Handy–Bessis bounds for the potential 4/r⁶ − 3/r (five dimensions, ℓ = 0)

A particle in five dimensions has H = p² + V(r), with V = 4/r⁶ − 3/r and ħ = 2m = 1. Its angular momentum is ℓ = 0. The continuous spectrum starts at 0. Bound the lowest level of this sector, E₀.

Bounds, including derived ones, are rounded outwards (lower ones down, upper ones up). Widths and widening factors come from the printed numbers.

The reduced radial function u obeys −u″ + Uu = Eu, with U = 4r⁻⁶ + 2r⁻² − 3r⁻¹, and vanishes at the origin faster than any power. The lowest state has no node, so μₜ = ∫rᵗu dr are the moments of a positive measure. For a test function h, (H − E)h = R with
  R = −h″ + (−3r⁻¹ + 2r⁻² + 4r⁻⁶ − E)h.
At E = E₀, ∫Ru dr = 0. Taking h = rᵗ for any integer t gives
  −Eμₜ − 3μₜ₋₁ − (t + 1)(t − 2)μₜ₋₂ + 4μₜ₋₆ = 0
With μ₀ = 1, in terms of E, μ₁, μ₋₁, μ₋₂, μ₋₃ and μ₋₄,
  μ₋₆ = 0.25E + 0.75μ₋₁ − 0.5μ₋₂
  μ₋₇ = 0.25Eμ₋₁ + 0.75μ₋₂
  μ₋₅ = 0.75 + 0.25Eμ₁ − 0.5μ₋₁
  μ₋₈ = 0.25Eμ₋₂ + 0.75μ₋₃ + μ₋₄

Their Hankel matrix must be positive, also when weighted by r. Where that fails, some h has R > 0, which the integral above forbids at E₀. At E = −0.52,
  h = r⁵ − 50r⁴ + 950r³ − 8300r² + 31500r − 31000 + 10000r⁻¹
  h″ = 20r³ − 600r² + 5700r − 16600 + 20000r⁻³
  R = 0.52r⁵ − 29r⁴ + 626r³ − 6666r² + 37480r − 110620 + 161204r⁻¹ − 92200r⁻² + 3800r⁻³ − 33200r⁻⁴ + 126000r⁻⁵ − 124000r⁻⁶ + 40000r⁻⁷
R is positive for r > 0, with minimum 51 at r ≈ 7.55. As h > 0 too, the local energy E + R/h exceeds E, and E₀ > −0.52 (Barta).
At E = −0.45,
  h = r⁶ − 70r⁵ + 2000r⁴ − 29400r³ + 231000r² − 883000r + 1180400 − 677000r⁻¹ + 150000r⁻²
  h″ = 30r⁴ − 1400r³ + 24000r² − 176400r + 462000 − 1354000r⁻³ + 900000r⁻⁴
  R = 0.45r⁶ − 34.5r⁵ + 1082r⁴ − 17970r³ + 172150r² − 972750r + 3180184 − 5612130r⁻¹ + 4467300r⁻² − 567600r⁻³ + 324000r⁻⁴ − 3532000r⁻⁵ + 4721600r⁻⁶ − 2708000r⁻⁷ + 600000r⁻⁸
R is positive for r > 0, with minimum 220 at r ≈ 1.90. Here h changes sign at r ≈ 0.753 and 10.7. Kept only where h < 0, so that hR < 0, the test function is a trial state of energy below E, so E₀ < −0.45.
The table has the best bounds found as more moments are used, each with an exactly checked h. Diagonalization guides the search for E. The interval's width is relative to the first excitation energy in this sector, E₁ − E₀ ≈ 0.253.

moments | matrix size | E₀ | width | seconds
r⁻⁴ to r² | 4 | ≥ −1.66 | — | 0.02
r⁻⁵ to r³ | 5 | ≥ −0.70 | — | 0.02
r⁻⁶ to r⁴ | 6 | ≥ −0.70 | — | 0.02
r⁻⁷ to r⁵ | 7 | [−0.510, −0.19] | 1.3 | 0.05
r⁻⁸ to r⁶ | 8 | [−0.510, −0.453] | 0.23 | 0.05
r⁻⁹ to r⁷ | 9 | [−0.481, −0.454] | 0.11 | 0.05
r⁻¹¹ to r⁹ | 11 | [−0.4755, −0.4694] | 0.024 | 0.08
r⁻¹³ to r¹¹ | 13 | [−0.4735, −0.4722] | 0.0051 | 0.1
r⁻¹⁵ to r¹³ | 15 | [−0.47303, −0.47282] | 8.3×10⁻⁴ | 0.2
r⁻¹⁷ to r¹⁵ | 17 | [−0.472936, −0.472903] | 1.3×10⁻⁴ | 0.3
r⁻²¹ to r¹⁹ | 21 | [−0.47291675, −0.47291615] | 2.4×10⁻⁶ | 0.6

With moments from r⁻¹¹ to r⁹: leaving out the matrix weighted by r widens the interval to [−0.489, −0.4679], by a factor of 3.5.

E₀ is concave in the coefficient of r⁻⁶ in V, with slope ⟨r⁻⁶⟩. The same method gives E₀ ≥ −0.47326232 at 3.95 and E₀ ≥ −0.47257478 at 4.05. The chords to E₀ ≤ −0.47291615 at 4 put ⟨r⁻⁶⟩ in [0.006827, 0.006924], and diagonalization gives 0.006875.

Let E* be the lowest level for ℓ = 1. With test functions h,
  R = −h″ + (−3r⁻¹ + 6r⁻² + 4r⁻⁶ − E)h
  −Eμₜ − 3μₜ₋₁ − (t + 2)(t − 3)μₜ₋₂ + 4μₜ₋₆ = 0
  μ₋₆ = 0.25E + 0.75μ₋₁ − 1.5μ₋₂
  μ₋₇ = 0.25Eμ₋₁ + 0.75μ₋₂ − μ₋₃
  μ₋₅ = 0.75 + 0.25Eμ₁ − 1.5μ₋₁
At E = −0.29,
  h = r⁵ + 10000r³ − 300000r² + 2700000r − 4160000 + 2500000r⁻¹
  h″ = 20r³ + 60000r − 600000 + 5000000r⁻³
  R = 0.29r⁵ − 3r⁴ + 2886r³ − 117000r² + 1683000r − 10506400 + 29405004r⁻¹ − 32460000r⁻² + 10040000r⁻³ − 1200000r⁻⁴ + 10800000r⁻⁵ − 16640000r⁻⁶ + 10000000r⁻⁷
R is positive for r > 0, with minimum 2400 at r ≈ 4.63. Also h > 0, so E* > −0.29.
At E = −0.1,
  h = r⁵ − 100r⁴ + 3300r³ − 30000r² − 160000r + 500000 + 60000r⁻¹
  h″ = 20r³ − 1200r² + 19800r − 60000 + 120000r⁻³
  R = 0.1r⁵ − 13r⁴ + 616r³ − 12300r² + 74000r + 410000 − 2453996r⁻¹ + 2819600r⁻² + 253200r⁻³ − 120000r⁻⁴ − 640000r⁻⁵ + 2000000r⁻⁶ + 240000r⁻⁷
R is positive for r > 0, with minimum 2300 at r ≈ 24.7. Here h changes sign at r ≈ 2.44 and 24.9, so E* < −0.1.
Moments from r⁻²¹ to r¹⁹ put E* in [−0.2479281, −0.2479260], and E* − E₀ in [0.22498805, 0.22499075].